The hyperfine ground state of a copper complex with 22 nuclei

A spin 1/2, S₁, has H = Σ A S₁·I (model values, MHz) with 1 × ⁶³Cu (I = 3/2, A = 60), 2 × ³⁵Cl (I = 3/2, A = 24), 2 × ³⁵Cl (I = 3/2, A = 20), 8 × ¹⁴N (I = 1, A = 15), 4 × ³¹P (I = 1/2, A = 12), 2 × ³¹P (I = 1/2, A = 6), 1 × ¹⁴N (I = 1, A = 4) and 2 × ¹⁴N (I = 1, A = 2). Bound the lowest energy E₀.

Bounds are rounded outwards (lower ones down, upper ones up), term by term in the sums for δ. Errors come from the printed bounds.

E₀ is at least the sum of the minima of H's parts, and for spins a ≤ b a dot product lies between −a(b+1) and ab. Nucleus by nucleus, E₀ ≥ −60×(1/2)×(3/2 + 1) − 2×24×(1/2)×(3/2 + 1) − 2×20×(1/2)×(3/2 + 1) − 8×15×(1/2)×(1 + 1) − 4×12×(1/2)×(1/2 + 1) − 2×6×(1/2)×(1/2 + 1) − 4×(1/2)×(1 + 1) − 2×2×(1/2)×(1 + 1) = −358.

Call the groups' total spins S₂ to S₉. A star of bonds has no sign problem, so by Perron–Frobenius the ground state has each at its largest size, K = 3/2 for S₂, 2×3/2 = 3 for S₃, 2×3/2 = 3 for S₄, 8×1 = 8 for S₅, 4×1/2 = 2 for S₆, 2×1/2 = 1 for S₇, 1 for S₈ and 2×1 = 2 for S₉. Lieb–Mattis gives its total spin, S = |3/2 + 3 + 3 + 8 + 2 + 1 + 1 + 2 − 1/2| = 21. The collinear state gives E₀ ≤ −(1/2)×(60×3/2 + 24×3 + 20×3 + 15×8 + 12×2 + 6×1 + 4×1 + 2×2) = −190, and group by group E₀ ≥ −60×(1/2)×(3/2 + 1) − 24×(1/2)×(3 + 1) − 20×(1/2)×(3 + 1) − 15×(1/2)×(8 + 1) − 12×(1/2)×(2 + 1) − 6×(1/2)×(1 + 1) − 4×(1/2)×(1 + 1) − 2×(1/2)×(2 + 1) = −261.5.

Slice the couplings into nested layers, each with one coupling to a sum of spins S(…):
  36 S₁·S₂ ≥ −36×(1/2)×(3/2 + 1) = −45
  4 S₁·S(2,3) ≥ −4×(1/2)×(9/2 + 1) = −11
  5 S₁·S(2,3,4) ≥ −5×(1/2)×(15/2 + 1) = −21.25
  3 S₁·S(2,3,4,5) ≥ −3×(1/2)×(31/2 + 1) = −24.75
  6 S₁·S(2…6) ≥ −6×(1/2)×(35/2 + 1) = −55.5
  2 S₁·S(2…7) ≥ −2×(1/2)×(37/2 + 1) = −19.5
  2 S₁·S(2…8) ≥ −2×(1/2)×(39/2 + 1) = −20.5
  2 S₁·S(2…9) ≥ −2×(1/2)×(43/2 + 1) = −22.5
So E₀ ≥ −220.

For spin 1/2 and A > 0 the ground state has every group up and the central spin down, mixed with single flip-flops. Its energy is −ΣAK/2 − δ, where the secular equation reads δ = Σ A²K/(2ΣAK + 2δ − A). Here 2ΣAK = 760 and A²K = 60²×3/2 = 5400, 24²×3 = 1728, 20²×3 = 1200, 15²×8 = 1800, 12²×2 = 288, 6²×1 = 36, 4²×1 = 16, 2²×2 = 8. The right side falls with δ, so upper and lower bounds alternate, starting from half the largest A:
  δ ≤ 30 gives δ ≥ 5400/760 + 1728/796 + 1200/800 + 1800/805 + 288/808 + 36/814 + 16/816 + 8/818 ≥ 7.1 + 2.17 + 1.5 + 2.23 + 0.35 + 0.04 + 0.01 + 0.009 = 13.409
  δ ≥ 13.409 gives δ ≤ 5400/726.818 + 1728/762.818 + 1200/766.818 + 1800/771.818 + 288/774.818 + 36/780.818 + 16/782.818 + 8/784.818 ≤ 7.43 + 2.27 + 1.57 + 2.34 + 0.38 + 0.05 + 0.03 + 0.02 = 14.09
  δ ≤ 14.09 gives δ ≥ 5400/728.18 + 1728/764.18 + 1200/768.18 + 1800/773.18 + 288/776.18 + 36/782.18 + 16/784.18 + 8/786.18 ≥ 7.415 + 2.261 + 1.562 + 2.328 + 0.371 + 0.046 + 0.02 + 0.01 = 14.013
  δ ≥ 14.013 gives δ ≤ 5400/728.026 + 1728/764.026 + 1200/768.026 + 1800/773.026 + 288/776.026 + 36/782.026 + 16/784.026 + 8/786.026 ≤ 7.418 + 2.262 + 1.563 + 2.329 + 0.372 + 0.047 + 0.021 + 0.011 = 14.023
So E₀ ≥ −(760/4 + 14.023) = −204.023, and E₀ ≤ −204.013.

From above, couple spins of sizes a and b to c (a ⊗ b → c), step by step. In a coupled state Sᵢ acts as gᵢS(X) (projection theorem), with g = 1 at first. Joining X to Y adds the energy G times the product S(X)·S(Y), where G = Σ A gᵢgⱼ over the bonds between them:
  Align S(2…6) to 35/2: g = 3/35 for spin 3/2, 4/35 for spin 2, 6/35 for spin 3 and 16/35 for spin 8.
  Align S(7,8,9) to 4: g = 1/4 for spin 1 and 1/2 for spin 2.
  S₁ with S(2…6), 1/2 ⊗ 35/2 → 17: product (306 − 0.75 − 323.75)/2 = −9.25, G = 60×(3/35) + 24×(6/35) + 20×(6/35) + 15×(16/35) + 12×(4/35) = 732/35, energy −6771/35; g scales by (0.75 − 9.25)/306 = −1/36 and 37/36.
  S(1…6) with S(7,8,9), 17 ⊗ 4 → 21: product (462 − 306 − 20)/2 = 68, G = 6×(−1/36)×(1/4) + 4×(−1/36)×(1/4) + 2×(−1/36)×(1/2) = −7/72, energy −119/18.
So E₀ ≤ −6771/35 − 119/18 < −200.06, with S = 21.

Diagonalizing 9 states certifies −204.0176 ≤ E₀ ≤ −204.0175 MHz. Measured from the upper end, and relative to the 14.0175 that it gains below the collinear state, the errors are 1099% for nuclei, 410% for groups, 114% for layers, 0.039% for δ's lower bound on E₀ and 28% for the coupled state. At total Sᶻ = 21, ⟨Sᶻ⟩ ≈ −0.464 for S₁, 1.480 for S₂, 2.994 for S₃, 2.996 for S₄, 7.994 for S₅, 1.999 for S₆, 1.000 for S₇, 1.000 for S₈ and 2.000 for S₉, which add up to it apart from rounding.